Foreseeing from small pieces where a 2-RDM bound needs help: two C–C σ bonds and one C–H σ bond of isopropylamine with its C2–C3 bond stretched to 3.25 Å

Isopropylamine (C₃H₉N, SMILES CC(C)N, with its heavy atoms numbered from the left), with its C2–C3 bond stretched from 1.53 to 3.25 Å. Bond lengths in Å: C1–C2 1.53; C2–H8 1.10. We keep 6 electrons in 6 localized RHF/6-31G orbitals, and freeze the other 28. Filled in the mean field: 1 = σ(C1–C2), 2 = σ(C2–C3), 3 = σ(C2–H8). Empty: 4 = σ*(C2–C3), 5 = σ*(C1–C2), 6 = σ*(C2–H8).

H = Σ h_pq E_pq + ½ Σ (pq|rs)(E_pq E_rs − δ_qr E_ps), where E_pq = a_p†a_q + b_p†b_q, and a and b annihilate up and down electrons. Our bounds are for this finite model, defined by these rounded integrals, with h_pq = h_qp, (pq|rs) = (qp|rs) = (rs|pq) and all others zero. Repulsion integrals under 15 were replaced by their mean field. All energies are in millihartree.
h11 = −2794, h22 = −1768, h33 = −2758, h44 = −1901, h55 = −1851, h66 = −1870, h12 = −27, h13 = −162, h14 = −30, h15 = 306, h16 = −57, h23 = −9, h24 = −469, h25 = 45, h26 = −47, h34 = −30, h35 = 64, h36 = −276, h46 = −8, h56 = 8
(11|11) = 688, (11|22) = 278, (11|33) = 405, (11|44) = 362, (11|55) = 624, (11|66) = 407, (22|22) = 394, (22|33) = 282, (22|44) = 374, (22|55) = 270, (22|66) = 275, (33|33) = 696, (33|44) = 365, (33|55) = 405, (33|66) = 640, (44|44) = 419, (44|55) = 355, (44|66) = 357, (55|55) = 614, (55|66) = 404, (66|66) = 638
(13|13) = 15, (14|14) = 22, (15|15) = 152, (16|16) = 19, (23|23) = 16, (24|24) = 155, (34|34) = 26, (35|35) = 20, (36|36) = 159, (45|45) = 21, (46|46) = 20, (56|56) = 20
(11|13) = 15, (11|15) = −19, (11|24) = 133, (11|25) = −31, (11|35) = −32, (11|36) = 92, (11|46) = −31, (22|12) = 15, (22|14) = 15, (22|15) = −47, (22|23) = 17, (22|24) = −32, (22|34) = 15, (22|36) = 46, (33|13) = 18, (33|15) = −96, (33|16) = 29, (33|23) = −17, (33|24) = 136, (33|26) = 33, (33|45) = 32, (44|15) = −80, (44|24) = 43, (44|36) = 81, (55|24) = 128, (55|25) = −27, (55|35) = −25, (55|36) = 95, (55|46) = −26, (66|15) = −99, (66|16) = 22, (66|23) = −19, (66|24) = 132, (66|26) = 30, (66|45) = 27
(12|14) = 16, (12|15) = −17, (14|45) = −18, (15|24) = −45, (15|36) = −43, (16|56) = −17, (23|34) = 19, (23|36) = 19, (24|36) = 44, (34|46) = 18, (35|56) = 16

We want to raise a lower bound on the energy E of the lowest singlet. In a large molecule, trying every condition would be too slow. Can small pieces of it, as in the method of increments, tell us which to add? The variational 2-RDM (two-electron reduced density matrix) lower bound, or bootstrap, is a semidefinite program. Its unknowns are the one- and two-body moments (expectation values), and it minimizes ⟨H⟩ under conditions that the true state meets. The moments that it finds, the minimizer, need not be those of any state. They can be taken real, and averaged over spin rotations. We start with the sum rules ⟨N⟩ = 6, ⟨E_pq N⟩ = 6⟨E_pq⟩ and ⟨S²⟩ = 0, and with ⟨O†O⟩ ≥ 0 for every O that removes two electrons (the P condition), adds two (Q) or moves one (G). At each step we try several further conditions, and keep the cheapest that gains at least three quarters as much as the best.

For orbital 1, say, α1 = a1†a1, β1 = b1†b1, α1′ = 1 − α1, n1 = E11, m1 = 2 − n1, S1 is its spin, and z1 projects on zero occupation. A configuration lists the number of electrons in each orbital. The upper bound comes from a trial state, here the lowest singlet eigenvector, at −9163.191. Its main configurations, with their weights rounded down, are 222000 82.7%, 202200 13.6%, 212100 1.2%, 220002 0.65%, 022020 0.56%, 202101 0.18%. Numbers are computed in floating point unless they are called proved. Proved bounds are rounded outwards. Unproved energies and gains can be off by 1 in their last digit, as we round them so that they add up. Working uses the printed numbers, an expectation value given without working uses the unrounded moments, and a 0 may be a small number rounded.

We group each empty orbital with the filled one with which it has the largest exchange integral (pq|pq), which gives {1,5}, {2,4} and {3,6}. A piece is a few of these groups, with the other orbitals frozen at their mean-field occupations. P, Q and G are exact for two electrons or two holes, so the error starts with pairs of groups. We compare them with the lowest singlet of each such piece that has two to four empty orbitals.
piece | filled orbitals | largest integral that excites both | gap
{1,2,4,5} | σ(C1–C2) and σ(C2–C3) | (15|24) = −45 | 0.953
{1,3,5,6} | σ(C1–C2) and σ(C2–H8) | (15|36) = −43 | 0.644
{2,3,4,6} | σ(C2–C3) and σ(C2–H8) | (24|36) = 44 | 1.011
If these errors simply added, the whole bound's would be 2.608.

Step 1. P, Q and G give −9166.530, which leaves a gap of 3.339. We show a few of the moments, rounded, in units of 10⁻⁴. We mostly pick ones that differ a lot from the trial state's, or that a test below depends on.
moment | meaning | trial state | minimizer
m2m3 | holes in σ(C2–C3) times holes in σ(C2–H8) | 76 | 240
m2n6 | holes in σ(C2–C3) times electrons in σ*(C2–H8) | 114 | 279
m3n4 | holes in σ(C2–H8) times electrons in σ*(C2–C3) | 85 | 240
E41E12 | electrons from σ(C1–C2) to σ*(C2–C3) and from σ(C2–C3) to σ(C1–C2) | 6 | −46
E41E52 | electrons from σ(C1–C2) to σ*(C2–C3) and from σ(C2–C3) to σ*(C1–C2) | −296 | −139
E42E63 | electrons from σ(C2–C3) to σ*(C2–C3) and from σ(C2–H8) to σ*(C2–H8) | −577 | −726
E43E32 | electrons from σ(C2–H8) to σ*(C2–C3) and from σ(C2–C3) to σ(C2–H8) | 6 | −65
Against the trial state, the minimizer changes the terms of H that move no electrons by +5.05. Among the others, it saves most on moving two electrons from σ(C1–C2) and σ(C2–C3) to σ*(C2–C3) and σ*(C1–C2) (−1.37), then two electrons from σ(C2–C3) and σ(C2–H8) to σ*(C2–C3) and σ*(C2–H8) (−1.31), then a pair from σ(C2–H8) to σ*(C2–H8) (−1.14).
With K = n4 + n5 + n6 electrons excited, ⟨K(K − 1)⟩/⟨K⟩ would be 1 for double excitations alone. It is 1.03 in the trial state and 1.21 in the minimizer, whose excitations come in larger bunches.

To find the numbered tests, we scan thousands of simple inequalities at the minimizer, and pick a few that it breaks, favouring short ones with a large estimated gain.

Erdahl's T2 condition is ⟨O†O + OO†⟩ ≥ 0 for any sum O of products of a creator followed by two annihilators. The three-body terms cancel.
(1) This tests the amplitude for moving an electron from σ(C2–C3) to σ*(C2–C3) with the T2 operators u = b2†a2a4, v = b1†a1a2 and w = b3†a2a3, writing (u,v) for ⟨u†v + vu†⟩.
(u,u) = ⟨α2β2′α4 + α2′β2α4′⟩ = ⟨α2′ − α2′β2′ − α2′α4 + β2′α4⟩ = 1513 − 1437 − 1491 + 1425 = 10
(v,v) = ⟨α1β1′α2 + α1′β1α2′⟩ = ⟨β1′ − α1′β1′ + α1′α2′ − β1′α2′⟩ = 101 − 86 + 39 − 42 = 12
(w,w) = ⟨α2α3β3′ + α2′α3′β3⟩ = ⟨β3′ + α2′α3′ − α2′β3′ − α3′β3′⟩ = 114 + 58 − 62 − 98 = 12
(u,v) = ⟨a4†b1†b2a1⟩ = −15
(u,w) = ⟨−a4†b3†b2a3⟩ = 19
(v,w) = ⟨a1†b3†b1a3⟩ = −1
For O = 3u + 2v − 2w, (O,O) = 9(10) + 4(12) + 4(12) + 12(−15) − 12(19) − 8(−1) = −214, which is impossible. The trial state gives 167.

T1 is like T2, but for products of three annihilators. Braces limit O to some orbitals. Doublet or quartet limits O to that spin. We can ask that a few orbitals have a positive reduced density matrix, with only the electron numbers and spins that the other orbitals can complete. Its higher moments are new unknowns, shared with any other condition on those orbitals.
A condition's cost is its number of Lagrange multipliers: one for an equation or inequality, and r(r + 1)/2 for each spin block with r rows, which makes 2034 for P, Q and G. Its gain is the rise in the bound when we add it and solve again. Its gain in its piece is defined in the same way, for the piece made of its own orbitals, with the conditions kept so far that lie there.
condition | cost | gain in its piece | gain
T1 on {1,2,4,5} | 220 | 0.906 | 0.611
T1 on {2,3,4,6} | 220 | 0.946 | 0.696
quartet T2 on {1,2,4,5} | 300 | 0.906 | 0.580
quartet T2 on {1,3,5,6} | 300 | 0.615 | 0.324
density matrix of {1,3,5,6} | 860 | 0.644 | 0.835
density matrix of {2,3,4,6} | 860 | 1.011 | 0.926
We keep T1 on {2,3,4,6}, and the gap falls to 2.643.

Step 2.
moment | meaning | trial state | minimizer
z1 | σ(C1–C2) empty | 71 | 86
m1m2 | holes in σ(C1–C2) times holes in σ(C2–C3) | 69 | 178
m1n4 | holes in σ(C1–C2) times electrons in σ*(C2–C3) | 78 | 186
E41E12 | electrons from σ(C1–C2) to σ*(C2–C3) and from σ(C2–C3) to σ(C1–C2) | 6 | −53
E51E42 | electrons from σ(C1–C2) to σ*(C1–C2) and from σ(C2–C3) to σ*(C2–C3) | 593 | 761

The negative eigenvalues of the whole T1 matrix, over spin orbitals, add up to −978 in those units, with most weight on products of the orbitals 125 (9%), 245 (7%), 145 (7%) and 124 (7%). Those of T2 add up to −4481, led by 4†15 (4%), 2†15 (3%), 1†24 (3%) and 4†24 (3%).

(2) This tests the amplitude for moving an electron from σ(C2–C3) to σ*(C2–C3) with the T2 operators u = b1†a1a2, v = b1†a1a5 and w = b2†a2a4.
(u,u) = ⟨α1β1′α2 + α1′β1α2′⟩ = ⟨β1′ − α1′β1′ + α1′α2′ − β1′α2′⟩ = 101 − 86 + 42 − 47 = 10
(v,v) = ⟨α1β1′α5 + α1′β1α5′⟩ = ⟨α1′ − α1′β1′ − α1′α5 + β1′α5⟩ = 101 − 86 − 95 + 84 = 4
(w,w) = ⟨α2β2′α4 + α2′β2α4′⟩ = ⟨α2′ − α2′β2′ − α2′α4 + β2′α4⟩ = 1517 − 1439 − 1494 + 1426 = 10
(u,v) = ⟨−a5†a2α1′ + a5†a2β1′⟩ = −(−1) + (−9) = −8
(u,w) = ⟨a4†b1†b2a1⟩ = −16
(v,w) = 0
For O = u + v + w, (O,O) = 10 + 4 + 10 + 2(−8) + 2(−16) + 2(0) = −24, which is impossible. The trial state gives 20.9.

T2′ extends T2 by letting each of its two squares add its own single annihilators, on any of the same orbitals, to O.
condition | cost | gain in its piece | gain
T1 on {1,2,4,5} | 220 | 0.906 | 0.569
T1 on {1,3,5,6} | 220 | 0.615 | 0.319
quartet T2 on {1,2,4,5} | 300 | 0.906 | 0.600
density matrix of {1,3,5,6} | 860 | 0.644 | 0.662
density matrix of {2,3,4,6} | 860 | 0.065 | 0.230
T2′ on {2,3,4,6} | 2928 | 0.065 | 0.112
We keep T1 on {1,2,4,5}, and the gap falls to 2.074.

Step 3.
moment | meaning | trial state | minimizer
m3n5 | holes in σ(C2–H8) times electrons in σ*(C1–C2) | 20 | 98
n5n6 | electrons in σ*(C1–C2) times electrons in σ*(C2–H8) | 16 | 98
E65² | a pair from σ*(C1–C2) to σ*(C2–H8) | 28 | 75
E42E63 | electrons from σ(C2–C3) to σ*(C2–C3) and from σ(C2–H8) to σ*(C2–H8) | −577 | −656
E51E42 | electrons from σ(C1–C2) to σ*(C1–C2) and from σ(C2–C3) to σ*(C2–C3) | 593 | 697

(3) This tests the amplitude for moving an electron from σ*(C2–C3) to σ*(C1–C2) with the T2 operators u = a6†a1a5, v = b5†a1b6 and w = a6†a1a4.
(u,u) = ⟨α1α5α6′ + α1′α5′α6⟩ = ⟨α5 − α1′α5 + α1′α6 − α5α6⟩ = 103 − 90 + 24 − 24 = 13
(v,v) = ⟨α1β5′β6 + α1′β5β6′⟩ = ⟨β6 + α1′β5 − α1′β6 − β5β6⟩ = 114 + 78 − 24 − 24 = 144
(w,w) = ⟨α1α4α6′ + α1′α4′α6⟩ = ⟨α4 − α1′α4 + α1′α6 − α4α6⟩ = 1499 − 22 + 24 − 26 = 1475
(u,v) = ⟨a6†b6†b5a5⟩ = 37
(u,w) = ⟨a5†a4 − a5†a4α1′ − a5†a4α6⟩ = −127 − (−1) − 12 = −138
(v,w) = ⟨a6†b6†b5a4⟩ = −2
For O = 12u − 3v + w, (O,O) = 144(13) + 9(144) + 1475 − 72(37) + 24(−138) − 6(−2) = −1321, which is impossible. The trial state gives 985.

condition | cost | gain in its piece | gain
quartet T2 on {1,3,5,6} | 300 | 0.615 | 0.227
density matrix of {1,2,4,5} | 860 | 0.047 | 0.216
density matrix of {1,3,5,6} | 860 | 0.644 | 0.620
T2′ on {2,3,4,6} | 2928 | 0.065 | 0.113
We keep the density matrix of {1,3,5,6}, and the gap falls to 1.454.

Step 4.
moment | meaning | trial state | minimizer
m2m3 | holes in σ(C2–C3) times holes in σ(C2–H8) | 76 | 110
m3n4 | holes in σ(C2–H8) times electrons in σ*(C2–C3) | 85 | 123
n4n6 | electrons in σ*(C2–C3) times electrons in σ*(C2–H8) | 91 | 123
E41E52 | electrons from σ(C1–C2) to σ*(C2–C3) and from σ(C2–C3) to σ*(C1–C2) | −296 | −202
E42E63 | electrons from σ(C2–C3) to σ*(C2–C3) and from σ(C2–H8) to σ*(C2–H8) | −577 | −635
Against the trial state, the minimizer changes the terms of H that move no electrons by +2.63. Among the others, it saves most on moving two electrons from σ(C1–C2) and σ(C2–C3) to σ*(C2–C3) and σ*(C1–C2) (−0.81), then two electrons from σ(C2–C3) and σ(C2–H8) to σ*(C2–C3) and σ*(C2–H8) (−0.51), then an electron from σ(C1–C2) to σ(C2–H8) (−0.46).

The negative eigenvalues of T1 add up to −354, led by 234 (9%), 124 (8%), 145 (8%) and 246 (8%). Those of T2 add up to −1429, led by 4†24 (5%), 2†24 (4%), 2†15 (4%) and 1†24 (3%).

condition | cost | gain in its piece | gain
quartet T2 on {1,2,4,5} | 300 | 0.000 | 0.056
quartet T2 on {1,3,5,6} | 300 | 0.000 | 0.000
quartet T2 on {2,3,4,6} | 300 | 0.000 | 0.066
T2′ on {1,3,5,6} | 2928 | 0.000 | 0.000
T2′ on {2,3,4,6} | 2928 | 0.065 | 0.126
The last addition has cut the gain of quartet T2 on {1,3,5,6} from 0.227 to 0.000. We keep T2′ on {2,3,4,6}, and the gap falls to 1.328.

Step 5.
moment | meaning | trial state | minimizer
m1 | holes in σ(C1–C2) | 173 | 186
m3 | holes in σ(C2–H8) | 195 | 209
S1·S2 | spin correlation of σ(C1–C2) and σ(C2–C3) | −3 | −7
E31 | an electron from σ(C1–C2) to σ(C2–H8) | 28 | 44
E51E42 | electrons from σ(C1–C2) to σ*(C1–C2) and from σ(C2–C3) to σ*(C2–C3) | 593 | 701

condition | cost | gain in its piece | gain
T1 on {1,3,5,6} | 220 | 0.000 | 0.000
quartet T2 on {1,2,4,5} | 300 | 0.000 | 0.061
quartet T2 on {1,3,5,6} | 300 | 0.000 | 0.000
quartet T2 on {2,3,4,6} | 300 | 0.000 | 0.000
density matrix of {2,3,4,6} | 860 | 0.000 | 0.136
We keep the density matrix of {2,3,4,6}, and the gap falls to 1.192.

Step 6.
moment | meaning | trial state | minimizer
m1 | holes in σ(C1–C2) | 173 | 185
m3 | holes in σ(C2–H8) | 195 | 208
S1·S2 | spin correlation of σ(C1–C2) and σ(C2–C3) | −3 | −7
E31 | an electron from σ(C1–C2) to σ(C2–H8) | 28 | 43
E51E42 | electrons from σ(C1–C2) to σ*(C1–C2) and from σ(C2–C3) to σ*(C2–C3) | 593 | 698

The negative eigenvalues of T1 add up to −271, led by 234 (10%), 124 (10%), 145 (8%) and 245 (7%). Those of T2 add up to −1062, led by 4†24 (5%), 2†24 (5%), 2†15 (4%) and 1†24 (4%).

condition | cost | gain in its piece | gain
T1 on {1,3,5,6} | 220 | 0.000 | 0.000
quartet T2 on {1,2,4,5} | 300 | 0.000 | 0.073
density matrix of {1,2,4,5} | 860 | 0.047 | 0.267
T2′ on {1,3,5,6} | 2928 | 0.000 | 0.000
We keep the density matrix of {1,2,4,5}, and the gap falls to 0.925.

At five of the six steps, a condition with the largest gain in its piece also gained most in the whole. But at one of those steps it shared that largest gain with one that did worse in the whole. These six additions cost 5948. Leaving out each addition in turn would lose 0.000, 0.000, 0.729, 0.000, 0.142 and 0.267. So T2′ on {2,3,4,6}, for one, could now be dropped. For comparison, P, Q and G would leave 0.673 with all of T1 at a cost of 2695, or 0.075 with all of T2′ at a cost of 30201.

For the conditions that we kept, the Lagrange multipliers write H as a constant plus terms with nonnegative expectation values (a sum-of-squares certificate, too long to print). Rounding them and the trial state, checking in exact arithmetic and rounding the result outwards proves −9164.117 ≤ E ≤ −9163.190.
Evaluating the certificate in the trial state shows where the remaining gap is, rounded so as to add up: 0.015 in P, 0.052 in Q, 0.347 in G, 0.143 in the density matrix of {1,3,5,6}, 0.180 in the density matrix of {2,3,4,6} and 0.188 in the density matrix of {1,2,4,5}. The other conditions have under 0.001 each.